Magnetization curves of an Ising model on the NbO net, with J₁, J₂ and J₄

The infinite NbO net consists of the integer points (x, y, z) with one or two odd coordinates, with metric R² = x² + y² + z². Each site has a spin σ = ±1, and H = Σ J σᵢσⱼ, counting each pair once, with couplings labelled by symmetry class.

class | R² | example | pairs per site
1 | 1 | (1,0,0) to (1,1,0) | 2
2 | 2 | (1,0,0) to (0,1,0) | 4
4 | 4 | (0,1,0) to (2,1,0), a site at its midpoint | 2

Bound the least energy per site E₀ at each magnetization M from 0 to 1, for (J₁, J₂, J₄) = (4, −1, 2), (1, 1, −1), (4, 2, 1), (−5, 1, 3) and (6, 1, 1).

With spatial averages M = ⟨σ⟩ and C = ⟨σᵢσⱼ⟩, the energy per site is E = 2J₁C₁ + 4J₂C₂ + 2J₄C₄. An inequality that holds in every state of a small cluster can be averaged over all the cluster's symmetry images. That makes it a linear constraint on these moments in any configuration, periodic or not. Below, a, b, c, … are the values on a cluster's sites, in order, and brackets give the classes of their pairs. Coexisting domains of two structures attain the chord between their points (M, E). Kanamori's method proves a chord to be E₀ by writing E minus the chord as a sum of nonnegative terms.

For (4, −1, 2), E = 8C₁ − 4C₂ + 4C₄. A search of periodic cells suggests these structures, with moments (M, C₁, C₂, C₄):
I: σ = −1 only where x + y + z ≡ 0 mod 2 (6-site cell); (0, −1, 1, 1); E = −8
II: σ = −1 only where x + y + z ≡ 0 mod 3 (9-site cell); (1/3, −1/3, 1/3, −1/3); E = −16/3
III: σ = +1 everywhere; (1, 1, 1, 1); E = 8

On the pair a (1,0,0), b (1,1,0) [in class 1], L₁ = ⟨(1−a)(1−b)⟩ = 1 − 2M + C₁ ≥ 0.
On the right triangle a (1,0,0), b (0,1,0), c (2,1,0) [ab, ac in class 2; bc in 4], ⟨(b+c−a)²⟩ = 3 − 4C₂ + 2C₄ ≥ 1, as the sum is odd, so L₂ = 1 − 2C₂ + C₄ ≥ 0.
On (0,1,0), (1,1,0), (2,1,0) [ab, bc in 1; ac in 4], (a+b+c)² ≥ 1 gives L₃ = 1 + 2C₁ + C₄ ≥ 0.
Chord I–II is exact, as E − (8M − 8) = 4L₁ + 2L₂ + 2L₃ ≥ 0.
On (0,1,0), (2,1,0) [in class 4], L₄ = ⟨(1−a)(1−b)⟩ = 1 − 2M + C₄ ≥ 0.
Chord II–III is exact, as E − (20M − 12) = 8L₁ + 2L₂ + 2L₄ ≥ 0.

So in a field, with energy E − hM, M = 0 for 0 < h < 8, M = 1/3 for 8 < h < 20 and M = 1 for h > 20. A linear program at fixed M also bounds E₀, starting from the range that the one-site moment leaves each term alone (Fréchet's inequalities). The table gives its bound at the M of I and II as larger clusters are admitted, and the worst gap there, relative to the 8 by which I beats a random arrangement with the same M, which has E = 0.

M | 0 | 1/3 | gap
each term alone (Fréchet) | −16 | −8 | 100%
plus L on ≤ 3 sites | −8 | −16/3 | 0

For (1, 1, −1), E = 2C₁ + 4C₂ − 2C₄. The candidates are:
IV: σ = +1 only where x + z ≡ 0 mod 2 (3-site cell); (−1/3, −1/3, −1/3, 1); E = −4
V: σ = −1 only where x + z ≡ 0 mod 2 (3-site cell); (1/3, −1/3, −1/3, 1); E = −4
III: M = 1, E = 4

On (1,0,0), (0,1,0), (0,0,1) [all pairs in class 2], (a+b+c)² ≥ 1 gives L₅ = 1 + 3C₂ ≥ 0.
On (1,0,0), (0,1,0), (1,1,0) [ac, bc in 1; ab in 2], (a+b+c)² ≥ 1 gives L₆ = 1 + 2C₁ + C₂ ≥ 0.
Chord IV–V is exact, as E + 4 = L₅ + L₆ + 2(1 − C₄) ≥ 0.
On (1,0,0), (0,1,0) [in class 2], L₇ = ⟨(1−a)(1−b)⟩ = 1 − 2M + C₂ ≥ 0.
Chord V–III is exact, as E − (12M − 8) = 2L₁ + 4L₇ + 2(1 − C₄) ≥ 0.
So M = 1/3 for 0 < h < 12 and M = 1 for h > 12.

For (4, 2, 1), E = 8C₁ + 8C₂ + 2C₄. The candidates are:
VI: σ = +1 only where x + 3y + 2z ≡ 1, 3 mod 6 (9-site cell); (−1/9, −1/3, −1/3, 1/3); E = −14/3
VII: σ = −1 only where 2x + 3y + z ≡ 1, 3 mod 6 (9-site cell); (1/9, −1/3, −1/3, 1/3); E = −14/3
V: M = 1/3, E = −10/3
VIII: σ = −1 only where x + 3y + 2z ≡ 1 mod 6 (9-site cell); (5/9, 1/9, 1/9, 1/3); E = 22/9
IX: σ = −1 only at (3,0,0), (1,1,0), (0,3,0), (0,0,1), (0,0,3), with periods (1,1,1), (2,2,−4), (2,−4,2) (27-site cell); (17/27, 7/27, 7/27, 7/27); E = 14/3
III: M = 1, E = 18

On the centred square a (1,0,0), b (0,1,0), c (1,1,0), d (2,1,0), e (1,2,0) [ac, bc, cd, ce in 1; ab, ad, be, de in 2; ae, bd in 4], ⟨(a+b+c+d+e)²⟩ = 5 + 8C₁ + 8C₂ + 4C₄ ≥ 1, so L₈ = 1 + 2C₁ + 2C₂ + C₄ ≥ 0.
Chord VI–VII is exact, as E + 14/3 = (2/3)L₅ + 2L₆ + 2L₈ ≥ 0.
On the sites of L₈, ⟨(a+b+2c+d+e−1)²⟩ = 9 − 12M + 16C₁ + 8C₂ + 4C₄ ≥ 1, so L₉ = 2 − 3M + 4C₁ + 2C₂ + C₄ ≥ 0.
Chord VII–V is exact, as E − (6M − 16/3) = (4/3)L₅ + 2L₉ ≥ 0.
On the sites of L₈, ⟨(a+b+c+d+e−2)²⟩ = 9 − 20M + 8C₁ + 8C₂ + 4C₄ ≥ 1, so L₁₀ = 2 − 5M + 2C₁ + 2C₂ + C₄ ≥ 0.
Chord V–VIII is exact, as E − (26M − 12) = 4L₁ + 4L₇ + 2L₁₀ ≥ 0.
Chord VIII–IX is not proved: E − (30M − 72/5) = (28/5)L₁ + (4/5)L₄ + (28/5)L₇ + (6/5)L₁₀ ≥ 0 falls 8/45 short, at moments (3/5, 1/5, 1/5, 1/5) for which no structure was found.
Chord IX–III is exact, as E − (36M − 18) = 8L₁ + 2L₄ + 8L₇ ≥ 0.
So M = 1/9 for 0 < h < 6, M = 1/3 for 6 < h < 26 and M = 1 for h > 36. This leaves out the structures next to an unproved chord.

For (−5, 1, 3), E = −10C₁ + 4C₂ + 6C₄. The candidates are:
X: σ = −1 only at (0,1,0), (0,0,1), (1,0,1), (1,0,2), (1,1,2), (0,1,3), with periods (2,2,0), (2,0,2), (0,2,2) (12-site cell); (0, 0, 0, −1); E = −6
XI: σ = −1 only at (0,0,1), (1,0,1), (1,0,2), with periods (1,1,1), (2,0,−2), (0,2,−2) (9-site cell); (1/3, 1/3, 0, −1/3); E = −16/3
III: M = 1, E = 0

On the sites of L₃, (a−b+c)² ≥ 1 gives L₁₁ = 1 − 2C₁ + C₄ ≥ 0.
On the sites of L₈, ⟨(a+b−c+d+e)²⟩ = 5 − 8C₁ + 8C₂ + 4C₄ ≥ 1, so L₁₂ = 1 − 2C₁ + 2C₂ + C₄ ≥ 0.
Chord X–XI is exact, as E − (2M − 6) = L₄ + 3L₁₁ + 2L₁₂ ≥ 0.
On a (1,0,0), b (0,1,0), c (1,1,0), d (2,1,0) [ac, bc, cd in 1; ab, ad in 2; bd in 4], ⟨(a+b−c+d−1)²⟩ = 5 − 4M − 6C₁ + 4C₂ + 2C₄ ≥ 1, so L₁₃ = 2 − 2M − 3C₁ + 2C₂ + C₄ ≥ 0.
Chord XI–III is exact, as E − (8M − 8) = 2L₄ + 2L₁₁ + 2L₁₃ ≥ 0.
So M = 0 for 0 < h < 2, M = 1/3 for 2 < h < 8 and M = 1 for h > 8. At M = 0 the linear program's bound, with Fréchet's inequalities always kept, drops from −6 to −8 without L₁₁ and −7 without L₁₂. No other single L matters there.

For (6, 1, 1), E = 12C₁ + 4C₂ + 2C₄. The candidates are:
I: M = 0, E = −6
XII: σ = −1 only where 3x + 3y + 2z ≡ 0, 1, 2 mod 6 (9-site cell); (1/9, −7/9, 5/9, 5/9); E = −6
XIII: σ = −1 only at (0,0,−1), (−1,0,0), (1,0,0), (0,1,0), (0,0,1), (2,1,1), with periods (0,2,0), (3,1,−1), (1,1,3) (15-site cell); (1/5, −3/5, 1/3, 1/3); E = −26/5
V: M = 1/3, E = −10/3
VIII: M = 5/9, E = 22/9
IX: M = 17/27, E = 14/3
III: M = 1, E = 18

Chord I–XII is exact, as E + 6 = 2L₃ + 4L₆ ≥ 0.
On a cluster of 14 sites, optimized weights (not listed), checked on all 2¹⁴ states, give L₁₄ = 25 − 30M + 45C₁ + 16C₂ + 8C₄ ≥ 0.
Chord XII–XIII is exact, as E − (9M − 7) = (3/4)L₁ + (1/4)L₁₄ ≥ 0.
Chord XIII–V is exact, as E − (14M − 8) = 4L₁ + 2L₉ ≥ 0.
Chord V–VIII is exact, as E − (26M − 12) = 8L₁ + 2L₁₀ ≥ 0.
Chord VIII–IX is not proved: E − (30M − 72/5) = (48/5)L₁ + (4/5)L₄ + (8/5)L₇ + (6/5)L₁₀ ≥ 0 falls 8/45 short, at moments (3/5, 1/5, 1/5, 1/5) for which no structure was found.
Chord IX–III is exact, as E − (36M − 18) = 12L₁ + 2L₄ + 4L₇ ≥ 0.
So M = 1/9 for 0 < h < 9, M = 1/5 for 9 < h < 14, M = 1/3 for 14 < h < 26 and M = 1 for h > 36. This leaves out the structures next to an unproved chord.

The searches whose results were kept took 2 s.